Exactly solvable pieces for the SU(4) Heisenberg model on the J₁–J₂ face-centred cubic lattice, J = (1, 1)

SU(4) spins, each with four colours, sit on the infinite J₁–J₂ face-centred cubic lattice. Its 3D cell has one site (A), and A(1,0,0) is A shifted by (1,0,0) cells. Each cell's nine bonds form two symmetry classes:
class 1, J₁ = 1: A–A(1,0,0), A–A(0,1,0), A–A(0,0,1), A–A(1,−1,0), A–A(1,0,1), A–A(0,1,1) (first neighbours, making a connected net)
class 2, J₂ = 1: A–A(1,1,1), A–A(1,−1,1), A–A(1,−1,−1) (second neighbours, making separate nets)
H = Σ J Pᵢⱼ counts each bond once, and Pᵢⱼ swaps two sites' colours. Bound the ground-state energy per site, e.

Decimal bounds are rounded outwards (lower ones down, upper ones up). Gaps and percentages come from the printed numbers.

Let pₖ be the mean of ⟨P⟩ over class k. The classes have 6 and 3 bonds per site, so e = 6p₁ + 3p₂. An operator inequality on a small piece, averaged over its symmetry copies, constrains p₁ and p₂ in any state. Minimizing e under such constraints gives a lower bound. A piece's sites are numbered as listed. The sum C of all swaps within a set equals Σ (column − row) over the boxes of its Young diagram, which has at most four rows, and subsets' diagrams combine by the Littlewood–Richardson rule. Diagrams are given by row lengths, in the order of the C terms.

Single bonds allow −1 ≤ p₁, p₂ ≤ 1, so e ≥ −9, with the optimum p = (−1, −1).

Stars.
(a) On the 18-arm star {A, A(1,0,0), A(−1,0,0), A(0,1,0), A(0,−1,0), A(0,0,1), A(0,0,−1), A(1,−1,0), A(−1,1,0), A(1,0,1), A(−1,0,−1), A(0,1,1), A(0,−1,−1), A(1,1,1), A(1,−1,1), A(1,−1,−1), A(−1,1,1), A(−1,1,−1), A(−1,−1,−1)}, the sum of the 18 swaps = C(1…19) − C(2…19) has minimum −3, at [6³,1] [6³] (C = 24, 27), [7,6,5,1] [7,6,5] (C = 27, 30), [7,7,4,1] [7,7,4] (C = 30, 33) and others, and next −2. Its twelve class-1 and six class-2 bonds give 12p₁ + 6p₂ ≥ −3, which the last optimum's −18 violates.
By (a), e = (1/2)(12p₁ + 6p₂) ≥ −3/2, now at p = (−1/4, 0).

Simplices.
(b) On the 6-site simplex {A, A(1,0,0), A(0,0,−1), A(1,−1,0), A(0,−1,−1), A(1,−1,−1)}, the sum of the 15 swaps = C(1…6) has minimum −5, at [2,2,1,1], and next −3, for example at [2³]. Its twelve class-1 and three class-2 bonds give 12p₁ + 3p₂ ≥ −5, which the last optimum's −3 satisfies.
They gain nothing, as p = (−1/4, 0) still satisfies all 4 inequalities kept for these pieces. The others aren't listed here.

Complete multipartite pieces.
(c) On the complete bipartite graph of 2 + 4 sites {A, A(1,0,0), A(0,1,1), A(0,−1,−1), A(1,1,1), A(1,−1,−1)}, P₁₃+P₁₄+P₁₅+P₁₆+P₂₃+P₂₄+P₂₅+P₂₆ = C(1…6) − C(3…6) − C(1,2) has minimum −4, at [2,2,1,1] [2,2] [1,1] (C = −5, 0, −1), [3,1³] [3,1] [1,1] (C = −3, 2, −1), [2,2,1,1] [2,1,1] [2] (C = −5, −2, 1) and others, and next −3. Its bonds 1–3, 1–4, 2–5, 2–6 (class 1) and 1–5, 1–6, 2–3, 2–4 (class 2) give 4p₁ + 4p₂ ≥ −4, which the last optimum's −1 satisfies.
They gain nothing, as p = (−1/4, 0) still satisfies all 13 inequalities kept for these pieces. The others aren't listed here.

Pieces with weighted inner bonds gain nothing, as p = (−1/4, 0) still satisfies all 130 inequalities kept for these pieces, which aren't listed here.

Trial states give upper bounds.
A group of n sites, antisymmetrized in n colours, has P = −1 inside. Between groups of n and m sites with s colours in common, ⟨P⟩ = s/(nm).
Colour {A, A(1,0,1)} with 1,2 and {A(0,1,0), A(−1,1,−1)} with 3,4, and repeat by (1,0,2), (1,0,0) and (1,−2,0). Then p₁ = (2 × (−1) + 12 × 0 + 10 × 1/2)/24 = 1/8 and p₂ = 0, so e ≤ 3/4 = 0.75.
Colour {A, A(−1,0,0), A(0,−1,0), A(0,0,1)} with 1,2,3,4, and repeat by (1,1,1), (1,−1,1) and (1,−1,−1). Then p₁ = (6 × (−1) + 18 × 1/4)/24 = −1/16 and p₂ = 1/4, so e ≤ 3/8 = 0.375.
Random colours have e = 9/4, and the second state gains 15/8 on that.

Each row keeps the pieces above it, except in the last column. Gaps run from the exact fractions above to the 3/8 of the second state, relative to that gain.
pieces added | inequalities kept for these pieces (the strongest for each left side) | e ≥ | gap | e ≥ from these and single bonds
single bonds | 4 | −9.0000 | 500% | −9.0000
stars | 4 | −1.5000 | 100% | −1.5000
simplices | 4 | −1.5000 | 100% | −4.0000
complete multipartite pieces | 13 | −1.5000 | 100% | −3.7500
pieces with weighted inner bonds | 130 | −1.5000 | 100% | −4.3334
The last column also rests on:
  12p₁ + 4p₂ ≥ −6, from equal weights on the complete bipartite graph of 2 + 8 sites {A, A(1,0,0), A(0,1,0), A(0,0,−1), A(1,−1,0), A(1,0,1), A(0,1,1), A(0,−1,−1), A(1,1,1), A(1,−1,−1)}
  5p₁ + 6p₂ ≥ −7, from weights 2 (1–3, 1–4, 1–5, 2–3, 2–4, 2–5) and −1 (1–2) on the 5-site piece {A, A(1,0,0), A(0,1,1), A(0,−1,−1), A(1,1,1)}
  39p₁ + 9p₂ ≥ −18, from weights 3 (1–4, 1–5, 1–6, 1–7, 2–4, 2–5, 2–6, 2–7, 3–4, 3–5, 3–6, 3–7) and 2 (1–2, 1–3, 2–3, 5–6, 5–7, 6–7) on the 7-site piece {A, A(1,0,0), A(0,1,0), A(0,0,−1), A(1,0,1), A(0,1,1), A(1,1,1)}
  for simplices, e = (3/2)p₂ + (1/2)(12p₁ + 3p₂) ≥ −3/2 − 5/2 = −4
  for complete multipartite pieces, e = (3/8)(4p₁ + 4p₂) + (3/8)(12p₁ + 4p₂) ≥ −3/2 − 9/4 = −15/4
  for pieces with weighted inner bonds, e = (1/3)(5p₁ + 6p₂) + (1/9)(39p₁ + 9p₂) ≥ −7/3 − 2 = −13/3
Of the inequalities kept in all rows together, 145 aren't printed above, as no bound in the table needs them.

So −1.5000 ≤ e ≤ 0.3750. With e ≤ 3/8, single bonds and the lettered inequalities force −0.667 ≤ p₁ ≤ 0.563.

Varying J₂ alone also uses:
  6p₂ ≥ −3, from equal weights on the six-arm star {A, A(1,1,1), A(1,−1,1), A(1,−1,−1), A(−1,1,1), A(−1,1,−1), A(−1,−1,−1)}
  12p₁ ≥ −3, from equal weights on the twelve-arm star {A, A(1,0,0), A(−1,0,0), A(0,1,0), A(0,−1,0), A(0,0,1), A(0,0,−1), A(1,−1,0), A(−1,1,0), A(1,0,1), A(−1,0,−1), A(0,1,1), A(0,−1,−1)}
The bound is then a broken line:
J₂ | optimal p | e ≥
0 to 1 | (−1/4, 0) | −3/2
1 to 2 | (0, −1/2) | −(3/2)J₂